Solvable potentials from below for a quadratic-plus-quartic potential in two dimensions

(a) A particle in two dimensions has H = −∇² + V with V = r⁴/4 + 9r² (ħ²/2m = 1). E₀ < E₁ < … are its levels with angular momentum ℓ = 1. Bound the first levels from below, each by its own solvable potential, and enclose the spacing E₁ − E₀.
(b) As in (a), with V = r⁴/2 + 9r².
(c) As in (a), with V = 4r⁴ + 9r².

Bounds are rounded outwards (lower ones down, upper ones up). Percentages and bounds on E₁ − E₀ come from the rounded numbers as printed.

(a) Writing ψ = re^(iθ)f(r) makes f a radial function in 4 dimensions, with ∇²f = f″ + 3f′/r and weight r³.

By the min–max principle, V ≥ V₀ + C everywhere puts each level at least C above the matching level of V₀. The best V₀ can differ for each n.

Level n = 0. The harmonic potential V₀ = 5776r²/625 has levels eₙ = (76/25)(4n + 4). Since
  V − V₀ + 1/16 = r⁴/4 − 151r²/625 + 1/16 = (1/4)(r² − 1/2)² + 21r²/2500 ≥ 0
min–max gives E₀ ≥ 304/25 − 1/16 = 4839/400.

Level n = 1. The harmonic potential V₀ = 625r²/64 has levels eₙ = (25/8)(4n + 4). Since
  V − V₀ + 3/5 = r⁴/4 − 49r²/64 + 3/5 = (1/4)(r² − 49/32)² + 283/20480 ≥ 0
min–max gives E₁ ≥ 25 − 3/5 = 122/5.

Level n = 2. The harmonic potential V₀ = 361r²/36 has levels eₙ = (19/6)(4n + 4). Since
  V − V₀ + 17/16 = r⁴/4 − 37r²/36 + 17/16 = (1/4)(r² − 37/18)² + 1/162 ≥ 0
min–max gives E₂ ≥ 38 − 17/16 = 591/16.

Upper bounds. The eigenvalues of H on any two-dimensional subspace, its Ritz values, lie above E₀ and E₁ in turn. Take φ = e^(−19r²/12) and the orthogonal χ = (r² − 12/19)φ. Matrix elements are taken as (g, Hh) = ∫(g′h′ + Vgh). Averaging over the normalized φ², ⟨rⁿ⁺²⟩/⟨rⁿ⟩ = 3(n + 4)/19, so ⟨r²⟩ = 12/19, ⟨r⁴⟩ = 216/361, ⟨r⁶⟩ = 5184/6859 and ⟨r⁸⟩ = 155520/130321. Then
  (φ, Hφ) = ⟨r⁴/4 + 685r²/36⟩ = 54/361 + 685/57 = 13177/1083
  (φ, Hχ) = ⟨r⁶/4 + 12907r⁴/684 − 1046r²/57⟩ = 1296/6859 + 77442/6859 − 4184/361 = −758/6859
  (χ, Hχ) = ⟨r⁸/4 + 12799r⁶/684 − 39640r⁴/1083 + 7072r²/361⟩ = 38880/130321 + 1843056/130321 − 2854080/130321 + 84864/6859 = 640272/130321
  ‖χ‖² = ⟨r⁴ − 24r²/19 + 144/361⟩ = 216/361 − 288/361 + 144/361 = 72/361
The Ritz values solve (E − 13177/1083)(E − 26678/1083) = 143641/2345778, so E₀ ≤ 13285/722 − √((13501/2166)² + 143641/2345778) < 12.163 and E₁ ≤ 13285/722 + √((13501/2166)² + 143641/2345778) < 24.639.

So 12.097 ≤ E₀ ≤ 12.163 and 24.400 ≤ E₁ ≤ 24.639, which gives 12.237 ≤ E₁ − E₀ ≤ 12.542. Numerically (not certified) the levels are 12.1619, 24.6339 and 37.3958, so the lower bounds 12.097, 24.400 and 36.937 miss by 0.52%, 1.9% and 3.7% of the first spacing.

(b) Level n = 0. The harmonic potential V₀ = 625r²/64 has levels eₙ = (25/8)(4n + 4). Since
  V − V₀ + 3/10 = r⁴/2 − 49r²/64 + 3/10 = (1/2)(r² − 49/64)² + 283/40960 ≥ 0
min–max gives E₀ ≥ 25/2 − 3/10 = 61/5.

Level n = 1. The harmonic potential V₀ = 169r²/16 has levels eₙ = (13/4)(4n + 4). Since
  V − V₀ + 5/4 = r⁴/2 − 25r²/16 + 5/4 = (1/2)(r² − 25/16)² + 15/512 ≥ 0
min–max gives E₁ ≥ 26 − 5/4 = 99/4.

Level n = 2. The harmonic potential V₀ = 100r²/9 has levels eₙ = (10/3)(4n + 4). Since
  V − V₀ + 9/4 = r⁴/2 − 19r²/9 + 9/4 = (1/2)(r² − 19/9)² + 7/324 ≥ 0
min–max gives E₂ ≥ 40 − 9/4 = 151/4.

Upper bounds. Take φ = e^(−13r²/8) and the orthogonal χ = (r² − 8/13)φ. Averaging over the normalized φ², ⟨rⁿ⁺²⟩/⟨rⁿ⟩ = 2(n + 4)/13, so ⟨r²⟩ = 8/13, ⟨r⁴⟩ = 96/169, ⟨r⁶⟩ = 1536/2197 and ⟨r⁸⟩ = 30720/28561. Then
  (φ, Hφ) = ⟨r⁴/2 + 313r²/16⟩ = 48/169 + 313/26 = 4165/338
  (φ, Hχ) = ⟨r⁶/2 + 4005r⁴/208 − 241r²/13⟩ = 768/2197 + 24030/2197 − 1928/169 = −266/2197
  (χ, Hχ) = ⟨r⁸/2 + 3941r⁶/208 − 6234r⁴/169 + 3280r²/169⟩ = 15360/28561 + 378336/28561 − 598464/28561 + 26240/2197 = 136352/28561
  ‖χ‖² = ⟨r⁴ − 16r²/13 + 64/169⟩ = 96/169 − 128/169 + 64/169 = 32/169
The Ritz values solve (E − 4165/338)(E − 4261/169) = 17689/228488, so E₀ ≤ 12687/676 − √((4357/676)² + 17689/228488) < 12.32 and E₁ ≤ 12687/676 + √((4357/676)² + 17689/228488) < 25.22.

So 12.20 ≤ E₀ ≤ 12.32 and 24.75 ≤ E₁ ≤ 25.22, which gives 12.43 ≤ E₁ − E₀ ≤ 13.02. Numerically (not certified) the levels are 12.315, 25.213 and 38.629, so the lower bounds 12.20, 24.75 and 37.75 miss by 0.89%, 3.6% and 6.8% of the first spacing.

(c) Level n = 0. The harmonic potential V₀ = 121r²/9 has levels eₙ = (11/3)(4n + 4). Since
  V − V₀ + 100/81 = 4r⁴ − 40r²/9 + 100/81 = 4(r² − 5/9)² ≥ 0
min–max gives E₀ ≥ 44/3 − 100/81 = 1088/81.

Level n = 1. The harmonic potential V₀ = 16r² has levels eₙ = 4(4n + 4). Since
  V − V₀ + 49/16 = 4r⁴ − 7r² + 49/16 = 4(r² − 7/8)² ≥ 0
min–max gives E₁ ≥ 32 − 49/16 = 463/16.

Level n = 2. The harmonic potential V₀ = 81r²/4 has levels eₙ = (9/2)(4n + 4). Since
  V − V₀ + 8 = 4r⁴ − 45r²/4 + 8 = 4(r² − 45/32)² + 23/256 ≥ 0
min–max gives E₂ ≥ 54 − 8 = 46.

Upper bounds. Take φ = e^(−13r²/6) and the orthogonal χ = (r² − 6/13)φ. Averaging over the normalized φ², ⟨rⁿ⁺²⟩/⟨rⁿ⟩ = 3(n + 4)/26, so ⟨r²⟩ = 6/13, ⟨r⁴⟩ = 54/169, ⟨r⁶⟩ = 648/2197 and ⟨r⁸⟩ = 9720/28561. Then
  (φ, Hφ) = ⟨4r⁴ + 250r²/9⟩ = 216/169 + 500/39 = 7148/507
  (φ, Hχ) = ⟨4r⁶ + 3034r⁴/117 − 838r²/39⟩ = 2592/2197 + 18204/2197 − 1676/169 = −992/2197
  (χ, Hχ) = ⟨4r⁸ + 2818r⁶/117 − 21356r⁴/507 + 3028r²/169⟩ = 38880/28561 + 202896/28561 − 384408/28561 + 18168/2197 = 93552/28561
  ‖χ‖² = ⟨r⁴ − 12r²/13 + 36/169⟩ = 54/169 − 72/169 + 36/169 = 18/169
The Ritz values solve (E − 7148/507)(E − 15592/507) = 492032/257049, so E₀ ≤ 3790/169 − √((4222/507)² + 492032/257049) < 13.99 and E₁ ≤ 3790/169 + √((4222/507)² + 492032/257049) < 30.87.

So 13.43 ≤ E₀ ≤ 13.99 and 28.93 ≤ E₁ ≤ 30.87, which gives 14.94 ≤ E₁ − E₀ ≤ 17.44. Numerically (not certified) the levels are 13.970, 30.775 and 49.545, so the lower bounds 13.43, 28.93 and 46.00 miss by 3.2%, 11% and 21% of the first spacing.